Two electrons and a fixed charge of −2 in a trap, lowest ³Pᵉ state: from a local energy fitted at a few configurations to a proof

Electrons 1 and 2 move around a fixed centre of charge −2. Their distances from it are a and b, and from each other u, and ∇ acts on the coordinates of both. A harmonic trap of frequency 0.15 pulls both towards the centre. E is the lowest level with orbital angular momentum 1 and even parity. In atomic units
  H = −∇²/2 + V, with V = 2/a + 2/b + 1/u + 9a²/800 + 9b²/800.
A large variational calculation gives E ≈ 1.85709 (computed). The task is to prove a lower bound without a basis set.

Use Hylleraas's coordinates s = a + b, t = a − b and u. Let p = ab, and let c = (a² + b² − u²)/(2ab) be the cosine of the angle at the centre. So V = 1/u + 2s/p + 9s²/1600 + 9t²/1600, and the configurations are |t| ≤ u ≤ s. The Cartesian coordinates x₁, y₁, x₂, y₂ are measured from the centre. The lowest state with angular momentum 0 about the z axis is unique and has no nodes beyond those that its symmetry forces, so it is χ times a function of s, t and u that is even in t, where χ = x₁y₂ − y₁x₂. As ∇²χ = 0, ∇²(χf) = χΔf, where Δf = ∇²f + 2∇χ·∇f/χ. Then
  |∇s|² = 2, |∇t|² = 2, |∇u|² = 2, ∇s·∇t = 0, ∇s·∇u = s(1 − c)/u, ∇t·∇u = t(1 + c)/u, Δs = 4s/p, Δt = −4t/p, Δu = 8/u.

The local energy of φ = χ exp(−S) is
  W = Hφ/φ = V + ΔS/2 − |∇S|²/2.
For any state ψ of this form, integration by parts gives ⟨ψ|H − W|ψ⟩ = ∫|∇ψ − ψ∇φ/φ|²/2 ≥ 0, so E ≥ inf W (Barta's inequality). Here S must be finite inside the region. It may have cusps, but no kink across a surface, which would add a delta function to W. It is easy to choose the coefficients that maximize the lowest W on a sample of configurations, but that proves nothing, since the optimum tends to push W down wherever it is not sampled. So minimize W numerically to find a counterexample, a simple configuration where W is lower, add it to the sample, and optimize again. The coefficients are rounded one at a time, optimizing the rest again. Rounding can lower W a little. The final bound is a round number just below inf W, and its gap to E comes from the printed numbers. Where W can diverge, the constraint is that its leading coefficient is not negative. Limits are for ε → 0⁺.

Take S = αs + βu + γ(a² + b²) + δ(ln(2 + a) + ln(2 + b)) + ηu²/(30 + u), for which
  ∂S/∂s = α + γa + γb + δ/(2(2 + a)) + δ/(2(2 + b)),
  ∂S/∂t = γa − γb + δ/(2(2 + a)) − δ/(2(2 + b)),
  ∂S/∂u = β + 2ηu/(30 + u) − ηu²/(30 + u)²,
  ΔS = 8β/u + 20γ + 4αs/p + 4δ/(a(2 + a)) − δ/(2 + a)² + 4δ/(b(2 + b)) − δ/(2 + b)² + 20η/(30 + u) − 16ηu/(30 + u)² + 4ηu²/(30 + u)³.
The last two terms of S were picked by scanning about 80 simple ones, with constants sized from the variational wave function. That scan already optimized S over all configurations, and proved E ≥ 1.848 with
  S = −0.07s − 0.198u + 0.075(a² + b²) − 1.86(ln(2 + a) + ln(2 + b)) + 0.24u²/(30 + u).
Here the coefficients are found again from a sample, and the known optimum's gap to E sets how finely to round, and when to stop.

Begin with a sample of typical configurations, drawn at random from the variational wave function and moved to the nearest points of a coarse grid:
  s = 14, t = 2, u = 8 (68° apart as seen from the centre): W ≈ 1.8333 + 0.58333α + 0.5β + 10γ + 0.053854δ + 0.22117η − (α + 0.54688β + 14γ + 0.1125δ + 0.20602η)² − (0.83721β + 0.41059γ − 0.0025662δ + 0.3154η)² − (1.9574γ − 0.012234δ)²
  s = 10, t = 2, u = 6 (71° apart as seen from the centre): W = −α² − 10αβ/9 − 20αγ − 7αδ/24 − 55αη/162 − β² − 12βγ − 11βδ/72 − 11βη/18 − 104γ² − 17γδ/6 − 11γη/3 − 25δ²/1152 − 121δη/2592 − 121η²/1296 + 5α/6 + 2β/3 + 10γ + 119δ/1152 + 157η/648 + 1.585
  s = 14, t = 4, u = 10 (86° apart as seen from the centre): W ≈ 1.91472 + 0.622222α + 0.4β + 10γ + 0.0630086δ + 0.203125η − (α + 0.653333β + 14γ + 0.116883δ + 0.285833η)² − (0.75707β + 1.12715γ − 0.00731917δ + 0.331218η)² − (3.83791γ − 0.0249215δ)²
  s = 8.4, t = 0.4, u = 6.4 (99° apart as seen from the centre): W ≈ 1.5086 + 0.95455α + 0.625β + 10γ + 0.12826δ + 0.23778η − (α + 0.76065β + 8.4γ + 0.16146δ + 0.24397η)² − (0.64916β + 0.016192γ − 0.00021084δ + 0.20821η)² − (0.39967γ − 0.0052041δ)²
  s = 11, t = 1, u = 7 (78° apart as seen from the centre): W ≈ 1.5624 + 0.73333α + 0.57143β + 10γ + 0.080793δ + 0.2313η − (α + 0.62857β + 11γ + 0.13393δ + 0.21534η)² − (0.77775β + 0.11021γ − 0.000984δ + 0.26645η)² − (0.99391γ − 0.0088742δ)²
  s = 9, t = 2, u = 8 (124° apart as seen from the centre): W ≈ 1.53819 + 0.935065α + 0.5β + 10γ + 0.126963δ + 0.221169η − (α + 0.876623β + 9γ + 0.157576δ + 0.330251η)² − (0.481177β + 0.229416γ − 0.0027808δ + 0.181274η)² − (1.9868γ − 0.0240824δ)²
  s = 10.4, t = 0.4, u = 6.4 (76° apart as seen from the centre): W ≈ 1.5359 + 0.77037α + 0.625β + 10γ + 0.087858δ + 0.23778η − (α + 0.61389β + 10.4γ + 0.139δ + 0.1969η)² − (0.78939β + 0.019706γ − 0.00019021δ + 0.25319η)² − (0.39951γ − 0.0038563δ)²
  s = 12, t = 4, u = 10 (108° apart as seen from the centre): W ≈ 1.75 + 0.75α + 0.4β + 10γ + 0.089444δ + 0.20313η − (α + 0.7875β + 12γ + 0.13333δ + 0.34453η)² − (0.61631β + 0.8924γ − 0.0074367δ + 0.26964η)² − (3.8992γ − 0.032493δ)²
  s = 8, t = 2, u = 6 (94° apart as seen from the centre): W ≈ 1.61583 + 1.06667α + 0.666667β + 10γ + 0.160272δ + 0.242284η − (α + 0.711111β + 8γ + 0.171429δ + 0.217284η)² − (0.70308β + 0.442498γ − 0.0063214δ + 0.21483η)² − (1.95043γ − 0.0278634δ)²
The last three were added one at a time, because the fits to smaller samples overshot the computed E by too much or lost too much in rounding.

Round 1. The best coefficients for the sample are about η = 5, δ = −28, γ = −0.212, β = −1.836 and α = 6.637, and the lowest W in it is then 1.9167. That is above the computed E, so W must be lower somewhere else.
A counterexample is s = 2/ε, t = 0, u = 1/ε (both far away, 60° apart as seen from the centre), where
  ε²W → 9/400 − 4γ².
With these coefficients that is −0.16, so W → −∞. Add it to the sample.

Round 2. The best coefficients for the sample are about η = 3.12, δ = −15.8, γ = −0.075, β = −1.183 and α = 3.47, and the lowest W in it is then 1.9063. That is above the computed E, so W must be lower somewhere else.
A counterexample is s = 5 + ε, t = 0, u = ε (electrons 1 and 2 together), where
  εW → 4β + 1.
With these coefficients that is −3.7, so W → −∞. Add it to the sample.

Round 3. The best coefficients for the sample are about η = 0.73, δ = −12, γ = −0.02, β = −0.25 and α = 2.31, and the lowest W in it is then 1.8718. That is above the computed E, so W must be lower somewhere else.
A counterexample is s = 5 + ε, t = 5, u = 5 (electron 2 at the centre, in line on the same side of the centre), where
  εW → 4α + 2δ + 4.
With these coefficients that is −11, so W → −∞. Add it to the sample.

Round 4. The best coefficients for the sample are about η = 0.49, δ = −1.94, γ = 0.0707, β = −0.25 and α = −0.03, and the lowest W in it is then 1.8599. That is above the computed E, so W must be lower somewhere else.
A counterexample is s = 30, t = 0, u = 30 (in line on opposite sides of the centre), where
  W ≈ 5.3625 + 0.26667α + 0.13333β + 10γ + 0.012226δ + 0.10833η − (α + β + 30γ + 0.058824δ + 0.75η)².
With these coefficients that is 1.671. Add it to the sample.

Round 5. The best coefficients for the sample are about η = 0.56, δ = −2.07, γ = 0.0652, β = −0.25 and α = 0.036, and the lowest W in it is then 1.8589. That is above the computed E, so W must be lower somewhere else.
A counterexample is s = 20, t = 0, u = 20 (in line on opposite sides of the centre), where
  W ≈ 2.7 + 0.4α + 0.2β + 10γ + 0.02639δ + 0.1424η − (α + β + 20γ + 0.08333δ + 0.64η)².
With these coefficients that is 1.714. Add it to the sample.

Round 6. The best coefficients for the sample are about η = 0.24, δ = −1.9, γ = 0.0725, β = −0.17 and α = −0.05, and the lowest W in it is then 1.8525.
A counterexample is s = 13, t = 0, u = 13 (in line on opposite sides of the centre), where
  W ≈ 1.6429 + 0.61538α + 0.30769β + 10γ + 0.058557δ + 0.18056η − (α + β + 13γ + 0.11765δ + 0.51325η)².
With these coefficients that is 1.8299. Add it to the sample.

Round 7. The best coefficients for the sample are about η = 0.17, δ = −1.84, γ = 0.075, β = −0.161 and α = −0.079, and the lowest W in it is then 1.8508.
A counterexample is s = 9, t = 0, u = 9 (in line on opposite sides of the centre), where
  W ≈ 1.4556 + 0.88889α + 0.44444β + 10γ + 0.11308δ + 0.2118η − (α + β + 9γ + 0.15385δ + 0.40828η)².
With these coefficients that is 1.8428. Add it to the sample.

Round 8. The best coefficients for the sample are about η = 0.2, δ = −1.87, γ = 0.075, β = −0.182 and α = −0.063, and the lowest W in it is then 1.8492.
A counterexample is s = 14, t = 0, u = 6 (51° apart as seen from the centre), where
  W ≈ 1.8406 + 0.57143α + 0.66667β + 10γ + 0.051146δ + 0.24228η − (α + 0.42857β + 14γ + 0.11111δ + 0.13095η)² − (0.90351β + 0.27607η)².
With these coefficients that is 1.8450. Add it to the sample.

Round 9. The best coefficients for the sample are about η = 0.25, δ = −1.87, γ = 0.0748, β = −0.2034 and α = −0.065, and the lowest W in it is then 1.8489.
A counterexample is s = 13, t = 0, u = 4 (36° apart as seen from the centre), where
  W ≈ 1.816 + 0.61538α + β + 10γ + 0.058557δ + 0.26725η − (α + 0.30769β + 13γ + 0.11765δ + 0.068139η)² − (0.95149β + 0.21071η)².
With these coefficients that is 1.8461. Add it to the sample.

Round 10. The best coefficients for the sample are about η = 0.234, δ = −1.87, γ = 0.0748, β = −0.1956 and α = −0.0644, and the lowest W in it is then 1.8487.
No configuration is much lower now. With S = −0.0644s − 0.1956u + 0.0748(a² + b²) − 1.87(ln(2 + a) + ln(2 + b)) + 0.234u²/(30 + u), the inequality W ≥ 1.847, with its denominators cleared, was verified rigorously for all configurations by Bernstein subdivision. That proves E ≥ 1.847, which leaves a gap of 0.010 to the computed E. This bound is worse than the 1.848 that the scan had already proved. Without rounding, the lowest W in the sample could reach 1.8488 (computed). So no coefficients can give more than about that, and the rest of the gap needs more terms.